Weighted clusters for the spin-1/2 XXZ model on the trellis lattice with centred squares, J = (1, 1, 1, 1), Δ = 3

Spins 1/2 sit on the infinite trellis lattice with centred squares. Its 2D cell has three sites (A1, A2, B), and A1(1,0) is A1 shifted by (1,0) cells. Each cell's nine bonds form four symmetry classes:
class 1, J₁ = 1: A1–A1(1,0), A2–A2(1,0) (making chains)
class 2, J₂ = 1: A1–A2(0,−1), A1–A2(1,−1) (making chains)
class 3, J₃ = 1: A1–A2 (making dimers)
class 4, J₄ = 1: A1–B, A1–B(1,0), A2–B, A2–B(1,0) (spokes, making one-dimensional strands)
H = Σ J (SˣᵢSˣⱼ + SʸᵢSʸⱼ + Δ SᶻᵢSᶻⱼ) counts each bond once, with Δ = 3 and ħ = 1. Bound the ground-state energy per site, e.

Bounds are rounded outwards (lower ones down, upper ones up). Unless stated otherwise, gaps and percentages come from the printed numbers.

Let t₁, t₂, t₃, t₄ be the means of ⟨SˣSˣ + SʸSʸ⟩ over each class and z₁, z₂, z₃, z₄ those of ⟨SᶻSᶻ⟩ over each class. Then e = (2/3)t₁ + (2/3)t₂ + (1/3)t₃ + (4/3)t₄ + 2z₁ + 2z₂ + z₃ + 4z₄. One bond splits by its total Sᶻ, with levels −1.25, −0.25, 0.75. Term by term, e ≥ −3 × 1.25 = −3.7500.

Any state bounds e from above. These repeat a unit along the given cell vectors, perhaps with commuting or disjoint gates on top, so that interval arithmetic can evaluate them on the infinite lattice.
optimized unit | repeated by | e ≤
twelve unentangled spins | (2,0) (1,−2) | −0.7833
twelve spins with 36 commuting gates exp(−iθSᶻSᶻ), one a bond, in local axes | (2,0) (1,−2) | −0.8731
one 15-site cluster | (3,−1) (2,1) | −0.8882
one 12-site cluster joined by three 4-site gates | (2,0) (1,−2) | −0.9047

For Anderson's cluster bound, spread one cell's total couplings, 2 for t₁, 2 for t₂, 1 for t₃, 4 for t₄, 6 for z₁, 6 for z₂, 3 for z₃ and 12 for z₄, over the matching terms in a cluster, to make an operator W. Averaged over its symmetry copies, ⟨W⟩ = 3e in the ground state, so e ≥ λ/3 for its lowest eigenvalue λ. The weights can be tuned, and other terms added with weights that cancel over equivalent places, since neither changes that average. These are five of 38 clusters tried with tuned weights, each the best trade-off of bound and simplicity in its size range, except IV, picked as a weaker contrast:
I, B with its four neighbours and two further sites: B, A1(−1,0), A1, A2(−1,0), A2, B(−1,0), A1(−1,1)
II, A1 with its seven neighbours and one further site: A1, A2, A2(0,−1), A2(1,−1), B(1,−1), B, B(1,0), A1(1,0), A1(−1,0)
III, a class-3 bond with its ten neighbours: A1, A2, B, B(1,0), A1(1,0), A1(−1,0), A2(1,0), A2(−1,0), A1(0,1), A2(0,−1), A1(−1,1), A2(1,−1)
IV, a square with eight of its 13 neighbours: A1, A2, A2(1,0), A1(1,0), B, B(2,0), A1(0,1), A2(1,−1), A1(−1,0), A2(−1,0), A1(2,0), A2(2,0)
V, a class-3 bond with its ten neighbours and two further sites: A1, A2, B, B(1,0), A1(1,0), A1(−1,0), A2(1,0), A2(−1,0), B(−1,0), B(2,0), A1(0,1), A2(0,−1), A1(−1,1), A2(1,−1)

The table has certified lower bounds on e, with the number of free weights in brackets. The gap is from a row's best bound to the best trial state's energy, relative to that energy's magnitude, 0.9047.
cluster | sites | bonds by class | equal weights | tuned weights | added pair terms | added four-site terms | gap | seconds
I | 7 | 2+2+2+6 | −1.4128 | −1.1594 (16) | −1.1532 (22) | −1.1384 (148) | 26% | 0.9
II | 9 | 3+4+1+8 | −1.3157 | −1.0438 (10) | −1.0411 (14) | not run | 15% | 0.6
III | 12 | 6+8+3+8 | −1.2269 | −1.0162 (8) | −1.0054 (10) | not run | 11% | 2
IV | 12 | 6+4+4+8 | −1.2424 | −1.1419 (6) | −1.1207 (8) | not run | 24% | 2
V | 14 | 6+8+3+12 | −1.2308 | −1.0049 (10) | −0.9986 (18) | not run | 10% | 11
On V, tuned weights close 69% of the gap from −1.2308 and added pair terms 1.9%. The 9 sites of II beat the 12 of IV by 0.0796.

Number the sites of V from 1 to 14. Each row's terms share its weight evenly.
for | terms | equal weight | mean in a ground state of that W | tuned weight
t₁ | 1–5, 1–6, 2–7, 2–8 | 4/3 | −0.077 | 1.8
t₁ | 11–13, 12–14 | 2/3 | −0.333 | 0.2
t₂ | 1–12, 1–14, 2–11, 2–13 | 1 | −0.014 | 1.54
t₂ | 5–14, 6–12, 7–11, 8–13 | 1 | −0.077 | 0.46
t₃ | 1–2 | 1/3 | −0.366 | 0.81
t₃ | 5–7, 6–8 | 2/3 | 0.044 | 0.19
t₄ | 1–3, 1–4, 2–3, 2–4 | 4/3 | −0.028 | 2.72
t₄ | 3–6, 3–8, 4–5, 4–7 | 4/3 | −0.223 | 1.04
t₄ | 5–10, 6–9, 7–10, 8–9 | 4/3 | −0.217 | 0.24
z₁ | 1–5, 1–6, 2–7, 2–8 | 4 | −0.050 | 5.16
z₁ | 11–13, 12–14 | 2 | −0.241 | 0.84
z₂ | 1–12, 1–14, 2–11, 2–13 | 3 | −0.001 | 4.16
z₂ | 5–14, 6–12, 7–11, 8–13 | 3 | −0.142 | 1.84
z₃ | 1–2 | 1 | −0.211 | 2.12
z₃ | 5–7, 6–8 | 2 | 0.110 | 0.88
z₄ | 1–3, 1–4, 2–3, 2–4 | 4 | −0.006 | 7.39
z₄ | 3–6, 3–8, 4–5, 4–7 | 4 | −0.179 | 3.61
z₄ | 5–10, 6–9, 7–10, 8–9 | 4 | −0.179 | 1
Equal weights let z₄ be −0.179 on 3–6 but −0.006 on the equivalent 1–3. Tuning gives these two terms the weights 0.90 and 1.8, and both means become −0.092 in a mixture of the tuned W's lowest states. For total Sᶻ = 0, 1, 2, 3, 4, W's lowest levels are −3.0150, −3.0149, −3.0140, −2.9752, −2.5221, and no other sector goes below the least of them. With these rounded weights, interval Cholesky factorization proves W ≥ −3.0150, so e ≥ −1.0050. The table's −1.0049 comes from a separate certificate, with the weights tuned to seven decimals.

That optimum still tells apart operators that the lattice makes equivalent. Added terms equalize the sets (a), (b) and (c) in turn, each the best of up to four tried, using three of the eight further free weights.
set | added terms | mean just before its turn | weight
(a) | Sᶻ₁Sᶻ₁₁, Sᶻ₂Sᶻ₁₄, Sᶻ₂Sᶻ₁₂, Sᶻ₁Sᶻ₁₃ | 0.003 | 0.42
(a) | Sᶻ₆Sᶻ₁₃, Sᶻ₈Sᶻ₁₂, Sᶻ₅Sᶻ₁₁, Sᶻ₇Sᶻ₁₄ | −0.037 | −0.42
(b) | SˣSˣ + SʸSʸ on 1–11, 1–13, 2–12, 2–14 | 0.008 | 0.262
(b) | SˣSˣ + SʸSʸ on 5–11, 6–13, 7–14, 8–12 | −0.040 | −0.262
(c) | Sᶻ₁Sᶻ₉, Sᶻ₁Sᶻ₁₀, Sᶻ₂Sᶻ₉, Sᶻ₂Sᶻ₁₀ | −0.016 | 0.14
(c) | Sᶻ₃Sᶻ₅, Sᶻ₄Sᶻ₆, Sᶻ₃Sᶻ₇, Sᶻ₄Sᶻ₈ | −0.036 | −0.14
The 18 earlier weights are now 1.813, 0.187, 1.587, 0.413, 0.864, 0.136, 2.805, 0.962, 0.233, 4.987, 1.013, 4.562, 1.438, 2.373, 0.627, 7.398, 3.823, 0.779. With this rounding, W ≥ −2.9971, so e ≥ −0.9991, a gain of 0.0059. With unrounded weights, the three steps bring 55%, 36% and 9% of the gain. The table's −0.9986 comes from a separate certificate, with all 18 free weights tuned to seven decimals.

The best lower bound is the table's entry for V with added pair terms, whose certificate isn't printed. So −0.9986 ≤ e ≤ −0.9047, which is 0.1214 to 0.2153 below the unentangled state's −0.7833. Diagonalizing 12 sites with periods (3,−1) (1,1) gives an uncertified −0.9423.
uncertified mean | optimum of cluster V | best trial state | difference × coefficient in e
t₁ | −0.0708 | −0.0423 | 0.0190
t₂ | −0.1141 | −0.0713 | 0.0285
t₃ | −0.0612 | −0.0474 | 0.0046
t₄ | −0.1320 | −0.1077 | 0.0324
z₁ | −0.0476 | −0.0981 | −0.1010
z₂ | −0.0845 | −0.0516 | 0.0658
z₃ | −0.0483 | −0.0986 | −0.0503
z₄ | −0.0916 | −0.0679 | 0.0948
The last column adds up to 0.0938, which differs from cluster V's gap of 0.0939 owing to rounding.

Retuning cluster III, without added terms, at other values of Δ gives these bounds, beside some of its uncertified means:
Δ | e ≥ | z₁ | z₂ | z₃ | z₄
0 | −0.4128 | −0.03 | −0.04 | −0.04 | −0.06
1 | −0.5871 | −0.05 | −0.06 | −0.05 | −0.08
2 | −0.7944 | −0.05 | −0.07 | −0.06 | −0.09
4 | −1.2454 | −0.06 | −0.08 | −0.07 | −0.09
5 | −1.4792 | −0.06 | −0.08 | −0.07 | −0.09
7 | −1.9559 | −0.06 | −0.09 | −0.07 | −0.09
Used as a trial state at another Δ, the original ground state has energy e + ((2/3)z₁ + (2/3)z₂ + (1/3)z₃ + (4/3)z₄)(Δ − 3), which can't be below that row's bound. Since e ≤ −0.9047, Δ = 7 gives (2/3)z₁ + (2/3)z₂ + (1/3)z₃ + (4/3)z₄ ≥ (−1.9559 + 0.9047)/4 ≥ −0.263 and Δ = 0 gives (2/3)z₁ + (2/3)z₂ + (1/3)z₃ + (4/3)z₄ ≤ (−0.4128 + 0.9047)/(−3) ≤ −0.163.